A two-dimensional exciton in a cavity of radius 3: a lower bound from the local energy, built term by term

Particles 1 and 2 move in the xy plane with masses 1 and 1 and charges −1 and 1, around a fixed centre. The distances of 1 and 2 from the centre are a and b, and from each other u. Throughout, ∇² stands for Σ∇ᵢ²/mᵢ and ∇f·∇g for Σ∇ᵢf·∇ᵢg/mᵢ, summed over the moving particles. A hard wall confines them to a ≤ 3 and b ≤ 3. E is the ground-state energy. In units with ħ = 1, in which the Coulomb energy of unit charges at unit distance is 1,
  H = −∇²/2 + V, with V = −1/u.
A large variational calculation gives E ≈ −0.7475 (computed). The task is to prove a lower bound without a basis set.

The configurations are |a − b| ≤ u ≤ a + b, with a ≤ 3 and b ≤ 3. The cosines of the triangle's angles at 1, 2 and the centre are c₁ = (a² + u² − b²)/(2au), c₂ = (b² + u² − a²)/(2bu) and c = (a² + b² − u²)/(2ab). The lowest state is unique and has no nodes, so it is a function of a, b and u. With Δ = ∇²,
  |∇a|² = 1, |∇b|² = 1, |∇u|² = 2, ∇a·∇b = 0, ∇a·∇u = c₁, ∇b·∇u = c₂, Δa = 1/a, Δb = 1/b, Δu = 2/u.

The local energy of φ = exp(−S) is
  W = Hφ/φ = V + ΔS/2 − |∇S|²/2.
For any state ψ of this form, integration by parts gives ⟨ψ|H − W|ψ⟩ = ∫|∇ψ − ψ∇φ/φ|²/2 ≥ 0, so E ≥ inf W (Barta's inequality). Here S must be finite inside the region. It may have cusps, but no kink across a surface, which would add a delta function to W. W is concave in the coefficients of S, so optimizing them is a convex problem with one constraint for each configuration, and only a few constraints are active. Adding a multiple of f to S changes W at the rate Δf/2 − ∇S·∇f. It can raise the best bound by at most its coefficient times the sum of these rates, weighted by the active constraints' Lagrange multipliers. Limits are for ε → 0⁺. Where W diverges, the constraint is that its leading coefficient is not negative, and the rates are those of that coefficient. The rates use the printed coefficients. Multipliers and optimized values are only computed. The multipliers add up to 1, apart from those where W diverges, and negligible ones are left out. “Proved” means that W ≥ the bound, with its denominators cleared, was verified rigorously for all configurations by Bernstein subdivision. Proved bounds are rounded down, and the gaps and their percentages come from the bounds and E as printed.

Start with S = αu + β ln(9 − a²) + γ ln(9 − b²), for which
  W = (α − 1)/u − α² − 2β/(9 − a²) + 2αβac₁/(9 − a²) − 2(β² + β)a²/(9 − a²)² − 2γ/(9 − b²) + 2αγbc₂/(9 − b²) − 2(γ² + γ)b²/(9 − b²)².
With γ = 0, β = 0 and α = 1, E ≥ −1 is proved, which leaves a gap of 0.25 to the computed E.
W is then constant, so every configuration is active.

Each new term comes from a scan of simple ones, with constants sized from the variational wave function. Every candidate in turn is added, with all the coefficients roughly optimized, and one is picked by how much of the gap it closes, with a penalty for a long Δf. The other candidates shown are sampled afterwards, favouring those that gain, but leaving out any that beat it or nearly tie. Pairs of the candidates shown are tried too, though some may be skipped. A pair is kept only if it looks clearly better than those tried that include the term picked and have no tiny coefficient. The search also tries dropping a term that it added earlier, or changing any constant in it. These tries are reported only when they are adopted.

Round 1. About 210 candidates are tried for a term δf, including these:
  f = ln(0.2 + (u − a)²), Δf = −2(u − a)/(a(0.2 + (u − a)²)) + 4(u − a)/(u(0.2 + (u − a)²)) + 2(3 − 2c₁)/(0.2 + (u − a)²) + 4(2c₁ − 3)(u − a)²/(0.2 + (u − a)²)². It makes εW → −5δ/6 at a = ε, b = 1 + ε, u = 1, so δ ≤ 0.
  f = u², Δf = 8.
  f = ln(10 + b² + u²), Δf = 4(30 + a² + b²)/(10 + b² + u²)².
  f = u³, Δf = 18u.
  f = ln(0.5 + (u − a)²), Δf = −2(u − a)/(a(0.5 + (u − a)²)) + 4(u − a)/(u(0.5 + (u − a)²)) + 2(3 − 2c₁)/(0.5 + (u − a)²) + 4(2c₁ − 3)(u − a)²/(0.5 + (u − a)²)². It makes εW → −2δ/3 at a = ε, b = 1 + ε, u = 1, so δ ≤ 0.
With all the coefficients optimized again:
  f | best δ | bound
  ln(0.2 + (u − a)²) | no gain (meaning under about 1% of what is left to gain)
  u² | −0.042 | −0.857
  ln(10 + b² + u²) | −0.23 | −0.973
  u³ | −0.018 | −0.923
  ln(0.5 + (u − a)²) | no gain
Keep u², so that S = αu + β ln(9 − a²) + γ ln(9 − b²) + δu².
With δ = −0.04, γ = −0.67, β = −0.67 and α = 1, E ≥ −0.863 is proved, which leaves a gap of 0.12.
At the optimum, the active constraints are:
  (1) a = 0.14, b = 0.14, u = 0.28 (in line on opposite sides of the centre): multiplier 0.55
  (2) a = 2.32, b = 0.81, u = 1.51 (in line on the same side of the centre): multiplier 0.23
  (3) a = 0.82, b = 2.33, u = 1.51 (in line on the same side of the centre): multiplier 0.22
Constraint (1) lies on a = b, u = 2b, where
  W = (α − 1)/(2b) + 4δ − 2(β + γ)/(9 − b²) − 2(β + γ)b²/(9 − b²)² − (α + 4δb − 2βb/(9 − b²))²/2 − (α + 4δb − 2γb/(9 − b²))²/2.

Round 2. About 210 candidates are tried for a term ηf, including these:
  f = ln(0.3 + a − b + u), Δf = 1/(a(0.3 + a − b + u)) − 1/(b(0.3 + a − b + u)) + 2/(u(0.3 + a − b + u)) − 2(2 + c₁ − c₂)/(0.3 + a − b + u)². It makes εW → −5η/23 at a = 1 + ε, b = ε, u = 1, and εW → 5η/3 at a = ε, b = 1 + ε, u = 1, so η = 0.
  f = a/(3 + a), Δf = 1/(a(3 + a)) − 3/(3 + a)² + 2a/(3 + a)³. It makes εW → η/6 at a = ε, b = 1 + ε, u = 1, so η ≥ 0.
  f = ln(0.2 + (b − u)²), Δf = 2(b − u)/(b(0.2 + (b − u)²)) − 4(b − u)/(u(0.2 + (b − u)²)) + 2(3 − 2c₂)/(0.2 + (b − u)²) + 4(2c₂ − 3)(b − u)²/(0.2 + (b − u)²)². It makes εW → −5η/6 at a = 1 + ε, b = ε, u = 1, so η ≤ 0.
  f = ln(5 + b + u), Δf = 1/(b(5 + b + u)) + 2/(u(5 + b + u)) − (3 + 2c₂)/(5 + b + u)². It makes εW → η/12 at a = 1 + ε, b = ε, u = 1, so η ≥ 0.
  f = (a² − b²)²/(3 + u), Δf = 8a²/(3 + u) + 8b²/(3 + u) − 2(a² − b²)²/(u(3 + u)²) − 8ac₁(a² − b²)/(3 + u)² + 8bc₂(a² − b²)/(3 + u)² + 4(a² − b²)²/(3 + u)³.
With all the coefficients optimized again:
  f | rates at (1), (2), (3) | weighted sum | best η | bound
  a/(3 + a) | 0.69, −0.18, 0.23 | 0.39 | 0.021 | −0.856
  ln(0.2 + (b − u)²) | 2.5, −9.5, −0.057 | −0.82 | no gain
  ln(5 + b + u) | 0.68, −0.072, −0.41 | 0.27 | 0.032 | −0.856
  (a² − b²)²/(3 + u) | 0.048, −15, −15 | −6.7 | −0.017 | −0.789
Keep (a² − b²)²/(3 + u), so that S = αu + β ln(9 − a²) + γ ln(9 − b²) + δu² + η(a² − b²)²/(3 + u).
With η = −0.017, δ = −0.048, γ = −0.91, β = −0.915 and α = 1, E ≥ −0.79 is proved, which leaves a gap of 0.043.
At the optimum, the active constraints are:
  (1) a = 0.52, b = 0.52, u = 0.64 (76° apart as seen from the centre): multiplier 0.87
  (2) a = 2.1, b = 2.1, u = 3.3 (104° apart as seen from the centre): multiplier 0.09
  (3) a = 1.99, b = 2.75, u = 0.76 (in line on the same side of the centre): multiplier 0.02
  (4) a = 2.75, b = 1.99, u = 0.76 (in line on the same side of the centre): multiplier 0.02
  (5) a = 1, b = 1, u = ε (particles 1 and 2 together): εW → α − 1, multiplier 0.69
Constraint (1) lies on a = b, where
  W = (α − 1)/u + 4δ + 8ηb²/(3 + u) − 2(β + γ)/(9 − b²) − 2(β + γ)b²/(9 − b²)² − (4b² − u²)(α + 2δu)²/(4b²) − (0.5αu/b + δu²/b − 2βb/(9 − b²))²/2 − (0.5αu/b + δu²/b − 2γb/(9 − b²))²/2.

Round 3. About 210 candidates are tried for a term ζf, including these:
  f = ln(10 + a² + u²), Δf = 4(30 + a² + b²)/(10 + a² + u²)².
  f = ab/(2 + a + b), Δf = a/(b(2 + a + b)) + b/(a(2 + a + b)) − 3a/(2 + a + b)² − 3b/(2 + a + b)² + 4ab/(2 + a + b)³. It makes εW → ζ/6 at a = 1 + ε, b = ε, u = 1, so ζ ≥ 0.
  f = ln(10 + b² + u²).
  f = b²/(a + u), Δf = 4/(a + u) − b²/(a(a + u)²) − 2b²/(u(a + u)²) − 4bc₂/(a + u)² + 2b²(3 + 2c₁)/(a + u)³. It makes εW → −ζ/2 at a = ε, b = 1 + ε, u = 1, so ζ ≤ 0.
  f = ln(5 + b²), Δf = 20/(5 + b²)².
  f = b², Δf = 4.
  f = au/(5 + a + u)², Δf = 2a/(u(5 + a + u)²) + u/(a(5 + a + u)²) + 2c₁/(5 + a + u)² − 4a(3 + c₁)/(5 + a + u)³ − 2u(3 + 2c₁)/(5 + a + u)³ + 6au(3 + 2c₁)/(5 + a + u)⁴. It makes εW → ζ/72 at a = ε, b = 1 + ε, u = 1, so ζ ≥ 0.
With all the coefficients optimized again:
  f | rates at (1), (2), (3), (4), (5) | weighted sum | best ζ | bound
  ln(10 + a² + u²) | 0.23, −0.81, −0.036, −1.4, 0 | 0.098 | 0.0092 | −0.788
  ab/(2 + a + b) | −0.015, −0.58, −0.68, −0.68, 0 | −0.092 | no gain
  ln(10 + b² + u²) | 0.23, −0.80, −1.4, −0.037, 0 | 0.099 | 0.011 | −0.788
  b²/(a + u) | 1.4, −0.15, −5.4, 3.7, −1 | 0.48 | no gain
  ln(5 + b²) | 0.22, −0.50, −1.8, 0.17, 0 | 0.11 | 0.028 | −0.787
  b² | 1.3, −3.8, −21, 2.4, 0 | 0.42 | 0.0094 | −0.786
  au/(5 + a + u)² | −0.0023, −0.043, −0.10, −0.12, 0.028 | 0.0090 | no gain
Keep b², so that S = αu + β ln(9 − a²) + γ ln(9 − b²) + δu² + η(a² − b²)²/(3 + u) + ζb².
With ζ = 0.01, η = −0.016, δ = −0.05, γ = −0.877, β = −0.91 and α = 1.001, E ≥ −0.788 is proved, which leaves a gap of 0.041.
At the optimum, the active constraints are:
  (1) a = 0.35, b = 0.61, u = 0.51 (57° apart as seen from the centre): multiplier 0.74
  (2) a = 1.8, b = 2.04, u = 2.71 (90° apart as seen from the centre): multiplier 0.17
  (3) a = 0.5, b = 0.6, u = 0.1 (in line on the same side of the centre): multiplier 0.06
  (4) a = 2.74, b = 1.98, u = 0.76 (in line on the same side of the centre): multiplier 0.02
  (5) a = 1.76, b = 2.66, u = 0.9 (in line on the same side of the centre): multiplier 0.01

Round 4. About 200 candidates are tried for a term κf, including these:
  f = (a² − b²)², Δf = 8a² + 8b².
  f = (a − b)²/(3 + u)², Δf = 2(a − b)/(a(3 + u)²) − 2(a − b)/(b(3 + u)²) + 4/(3 + u)² − 4(a − b)²/(u(3 + u)³) + 8(a − b)(c₂ − c₁)/(3 + u)³ + 12(a − b)²/(3 + u)⁴. It makes εW → −κ/16 at a = 1 + ε, b = ε, u = 1, so κ ≤ 0.
  f = (u − a)²/(2 + a + u)³, Δf = −2(u − a)/(a(2 + a + u)³) + 4(u − a)/(u(2 + a + u)³) + 2(3 − 2c₁)/(2 + a + u)³ − 3(u − a)²/(a(2 + a + u)⁴) − 6(u − a)²/(u(2 + a + u)⁴) − 12(u − a)/(2 + a + u)⁴ + 12(3 + 2c₁)(u − a)²/(2 + a + u)⁵. It makes εW → −κ/18 at a = ε, b = 1 + ε, u = 1, so κ ≤ 0.
  f = ln(5 + a²), Δf = 20/(5 + a²)².
  f = a², Δf = 4.
  f = (u − a)²/(5 + a + u)³, Δf = −2(u − a)/(a(5 + a + u)³) + 4(u − a)/(u(5 + a + u)³) + 2(3 − 2c₁)/(5 + a + u)³ − 3(u − a)²/(a(5 + a + u)⁴) − 6(u − a)²/(u(5 + a + u)⁴) − 12(u − a)/(5 + a + u)⁴ + 12(3 + 2c₁)(u − a)²/(5 + a + u)⁵. It makes εW → −5κ/864 at a = ε, b = 1 + ε, u = 1, so κ ≤ 0.
One more from the sample is left out, because its weighted sum of rates is unreliable.
With all the coefficients optimized again:
  f | rates at (1), (2), (3), (4), (5) | weighted sum | best κ | bound
  (a² − b²)² | 1.5, 27, 1.9, −120, −100 | 2.4 | 0.0014 | −0.785
  (a − b)²/(3 + u)² | 0.086, 0.059, 0.13, −0.35, −0.33 | 0.071 | no gain
  (u − a)²/(2 + a + u)³ | 0.094, 0.00054, −0.037, 0.11, 0.12 | 0.071 | no gain
  ln(5 + a²) | 0.37, −0.32, 0.53, −1.7, 0.27 | 0.22 | 0.062 | −0.781
  a² | 1.9, −1.8, 2.9, −21, 3.0 | 0.88 | 0.018 | −0.779
  (u − a)²/(5 + a + u)³ | 0.012, −0.00023, −0.0015, 0.015, 0.025 | 0.0093 | no gain
Keep a², so that S = αu + β ln(9 − a²) + γ ln(9 − b²) + δu² + η(a² − b²)²/(3 + u) + ζb² + κa².
With κ = 0.02, ζ = 0.02, η = −0.013, δ = −0.054, γ = −0.809, β = −0.809 and α = 1, E ≥ −0.78 is proved, which leaves a gap of 0.033.
The search went further, but those steps are left out, as each gained little or was not proved.

In all, S = u − 0.809 ln(9 − a²) − 0.809 ln(9 − b²) − 0.054u² − 0.013(a² − b²)²/(3 + u) + 0.02b² + 0.02a²
gives E ≥ −0.78. The gap is 13% of the first one. Optimized, all the terms give −0.779, and leaving out one that was added earlier would give:
  without u²: −0.95
  without (a² − b²)²/(3 + u): −0.849
  without b²: −0.786